One electron on the bare nuclei of C₃H₄OS (SMILES O=C/C=C/S)

The 9 nuclei of C₃H₄OS are fixed by this idealized Z-matrix, in bohr and degrees:
O1
C2 O1 2.3
C3 C2 2.8 O1 121
C4 C3 2.55 C2 120 O1 180
S5 C4 3.25 C3 121 C2 180
H6 C2 2.1 O1 122 C3 180
H7 C3 2.05 C2 116 O1 0
H8 C4 2.05 C3 122 C2 0
H9 S5 2.55 C4 99 C3 180
One nonrelativistic electron in ℝ³ has H = −½Δ − Σ Zᵢ/rᵢ in atomic units. We enclose the deepest levels of this ion, C₃H₄OS⁴⁵⁺.

Bounds are rounded outwards (lower ones down, upper ones up). Percentages come from the printed numbers.

Near a nucleus Z, the other 8 attract by Φ + U₁ + U₂ + …, where the multipole Uₗ has the angular mean square (Mₗrˡ)²/(2l+1), so M₁ is the field. Its 1s level should be near e = −Z²/2 − Φ. Distances are shown rounded, but all sums use them unrounded.
S5: Φ = 8/9.51 + 6/7.67 + 6/5.06 + 6/3.25 + 1/8.29 + 1/5.48 + 1/4.56 + 1/2.55 ≈ 5.571, so e ≈ −133.571. The fields, 0.57 from C4, 0.23 from C3, 0.15 from H9, 0.10 from C2 and 4 more, combine to M₁ = 1.01; M₂ = 0.227 and M₃ = 0.072.

Cutting space into disjoint balls and their exterior, with Neumann conditions, lowers every level. For a nucleus alone in a ball of radius d, the slopes of hydrogen's regular s and p solutions at Zd give floors, in units of Z²: S (d = 1) has its first two levels above −0.501×256 and −0.126×256; O (d = 0.7) has no level under −0.503×64; C (d = 0.7) has no level under −0.522×36; H (d = 0.6) has no level under −2.557. In O1's ball the others attract by at most Σ Z/(distance − 0.7) ≈ 6/1.6 + 6/3.75 + 6/6.02 + 16/8.81 + 1/3.15 + 1/4.18 + 1/6.67 + 1/10.4, which rounds up to 9.0. The exterior's potential is harmonic, so it is lowest on some ball's surface. For each ball, here are that attraction, the floors under its first two levels, and the floor under the potential on its surface.
ball | others | first | second | surface
O1 | 9.0 | −41.2 | – | −20.5
C2 | 13.1 | −31.9 | – | −21.7
C3 | 13.4 | −32.2 | – | −22.0
C4 | 14.0 | −32.8 | – | −22.6
S5 | 7.3 | −135.6 | −39.6 | −23.3
H7 (the worst H) | 13.3 | −15.9 | – | −15.0
So at most one level lies under ρ = −41.2, set by O1's first level, and the ground energy is at least −135.6, against −1058 for the united atom. The balls tried give no ρ a full hartree above the 1s levels of C and O, so those aren't enclosed.

With that count, Temple's lower bound lies about σ²/(−41.2 − e) under the energy of a trial function with variance σ². A plain 1s has σ² ≈ M₁²/Z² + 9M₂²/2Z⁴ + 45M₃²/Z⁶. The factor 1 + Σ Uₗ(1/(lZ²) + r/((l+1)Z)), over l ≤ L, cancels those multipoles and gains about 9M₁²/4Z⁴ + 15M₂²/2Z⁶ + 525M₃²/8Z⁸.
S5: σ² ≈ 1.01²/256 + 0.227²/14564 + 0.072²/372827 ≈ 0.0040, and with every remainder bounded it is at most 0.0041, costing 0.0041/92.4 = 4.4×10⁻⁵. Polarizing gains 3.5×10⁻⁵ + 2.3×10⁻⁸ + 7.9×10⁻¹¹, and leaves σ² ≤ 3.8×10⁻⁶, 2.4×10⁻⁸, 9.1×10⁻⁹ for L = 1, 2, 3.

Temple's and Ritz's bounds take 90 ms of interval arithmetic. The table has the level's enclosure without polarization, its widths before rounding as L grows, and the best enclosure.
level | near | L=0 | widths at L=1, 2, 3 | best | width/Φ
1 | S5 | [−133.570765, −133.570720] | 4×10⁻⁸, 3×10⁻¹⁰, 1×10⁻¹⁰ | [−133.570755929, −133.570755928] | 2×10⁻⁸%

To more digits S5's e is in [−133.5707206, −133.5707205], so level 1 lies between 3.53×10⁻⁵ and 3.55×10⁻⁵ below it. The balls' −135.6 was 1.5% too low.